Certified bond orders and charges of a seven-site cluster with 11 bonds in the attractive Hubbard model

The seven sites have one orbital each, and the 11 bonds are 1–2–3–4–5, 6–7, 1–7, 2–4, 2–5, 2–7, 4–6 and 4–7. The Hamiltonian is H = −t Σ hᵢⱼ + U Σ nᵢ↑nᵢ↓, where hᵢⱼ = Σσ (c†ᵢσ cⱼσ + h.c.) hops along a bond. Here t = −1 and U = −4, so energies are in units of |t|.

Consider the lowest state of this finite lattice model with four electrons and total spin S = Sᶻ = 0, or the equal mixture if there are several. We bound its expectation values of 12 local operators X, such as h₁₇, n₂, n₁↑n₁↓ and S₂·S₃. A bond's order is ⟨hᵢⱼ⟩/2.

Bounds are rounded outwards (lower ones down, upper ones up, after a tiny safety margin that can shift even round values). Ratios and percentages come from the printed numbers.

The one-electron levels are −2, −1.618, −1.361, 0, 0.618, 0.833 and 3.529, so four free electrons close a shell below a gap of 0.257. Site by site, the frontier orbitals are (0.37, −0.60, 0, 0.60, 0, −0.37, 0) at −1.618 and (0.53, −0.12, 0.18, −0.12, 0.18, 0.53, −0.60) at −1.361. A Lanczos vector of spin 0 over 441 determinants shows that the lowest singlet has ⟨H⟩ ≤ −11.9021, against −11.5203 for the best determinant found, a correlation energy of 0.3818. So that singlet's ⟨X⟩ lies between the least and greatest values over all moments that obey its ceiling on ⟨H⟩, make ⟨A†B⟩ a positive semidefinite matrix, and have ⟨A†Z⟩ = 0 for Z = Σnᵢ − 4 and the total Sᶻ and S⁺. They are also invariant under spin rotations and the four permutations of the sites that preserve H. A and B run over 1, cᵢσ, nᵢ, nᵢ↑nᵢ↓, cᵢ↑cᵢ↓ and the spins Sᵢ and the families below, together with adjoints, spin-rotated images and i ↔ j.

level | added | moments | ⟨H⟩ ≥ | room under the ceiling | room/correlation energy | seconds for all X
1 | nᵢ↓cᵢ↑ on the 7 sites | 102 | −12.3914 | 0.4893 | 128% | 1.2
2 | c†ⱼ↓cᵢ↑cᵢ↓ on the 11 bonds; nᵢcⱼ↑ on the 11 bonds | 426 | −11.9748 | 0.0727 | 19% | 6.8
3 | c†c and cc on all 21 pairs (the D, Q and G conditions); c†ₖ↓cᵢ↑cᵢ↓ on the 10 pairs i, k two bonds apart; nᵢcₖ↑ on the 10 pairs i, k two bonds apart; Sᶻᵢcⱼ↑ + S⁻ᵢcⱼ↓ on the 11 bonds | 1135 | −11.9165 | 0.0144 | 3.8% | 68
4 | stationarity conditions, ⟨[H, A†B]⟩ = 0, true of any eigenstate, for A and B of the form cᵢ↑ or nᵢ↓cᵢ↑ | 1135 | −11.9161 | 0.0140 | 3.7% | 70

Each end of each interval on ⟨X⟩ has its own verified certificate.

X | free electrons | level 1 | level 2 | level 3 | level 4 | symmetry-averaged trial state
h₁₂ | −0.894 | [−1.29, 0.03] | [−0.87, −0.34] | [−0.731, −0.491] | [−0.651, −0.556] | −0.612
h₁₇ | 0.000 | [−1.19, 0.21] | [−0.57, 0.07] | [−0.279, 0.002] | [−0.244, −0.020] | −0.097
h₂₃ | −0.800 | [−0.95, −0.12] | [−0.81, −0.42] | [−0.747, −0.576] | [−0.718, −0.612] | −0.678
h₂₄ | −0.647 | [−1.35, 0.55] | [−0.91, −0.18] | [−0.722, −0.431] | [−0.648, −0.493] | −0.590
h₂₇ | −0.800 | [−1.18, 0.06] | [−0.93, −0.38] | [−0.781, −0.530] | [−0.713, −0.609] | −0.659
h₁₇ − h₂₃ | 0.800 | [−0.91, 1.01] | [−0.09, 0.84] | [0.318, 0.729] | [0.374, 0.695] | 0.581
n₁ | 0.276 | [0.00, 0.95] | [0.07, 0.42] | [0.108, 0.256] | [0.126, 0.222] | 0.160
n₂ | 1.124 | [0.41, 1.65] | [0.93, 1.52] | [1.181, 1.437] | [1.222, 1.409] | 1.346
n₁↑n₁↓ | 0.019 | [−0.01, 0.42] | [0.007, 0.159] | [0.022, 0.087] | [0.029, 0.071] | 0.044
n₂↑n₂↓ | 0.316 | [0.12, 0.74] | [0.36, 0.64] | [0.473, 0.596] | [0.496, 0.576] | 0.549
S₁·S₇ | 0.000 | [−0.22, 0.22] | [−0.13, 0.13] | [−0.0199, −0.0019] | [−0.0165, −0.0033] | −0.0078
S₂·S₃ | −0.060 | [−0.23, 0.12] | [−0.18, 0.07] | [−0.0470, −0.0301] | [−0.0424, −0.0345] | −0.0393

Level 3 proves that ⟨h₁₇⟩ > ⟨h₂₃⟩, that the interaction raises ⟨n₁↑n₁↓⟩ and that the interaction raises ⟨S₂·S₃⟩. Subtracting level 4's intervals of h₁₇ and h₂₃ would give [0.368, 0.698], 1.03 times as wide as bounding the difference itself. Stationarity narrows the intervals by 20% for h₁₇ up to 60% for h₁₂.

A worse trial state raises the ceiling. At level 3 the interval for h₂₃ then grows like this:

ceiling raised by | room | interval | width/√room
0 | 0.0144 | [−0.747, −0.576] | 1.4
0.01 | 0.0244 | [−0.769, −0.547] | 1.4
0.04 | 0.0544 | [−0.810, −0.483] | 1.4
0.2 | 0.2144 | [−0.903, −0.288] | 1.3

From the first row to the third, the width goes as the room to the power 0.49, near the ½ expected if the least energy at fixed ⟨X⟩ is quadratic in ⟨X⟩.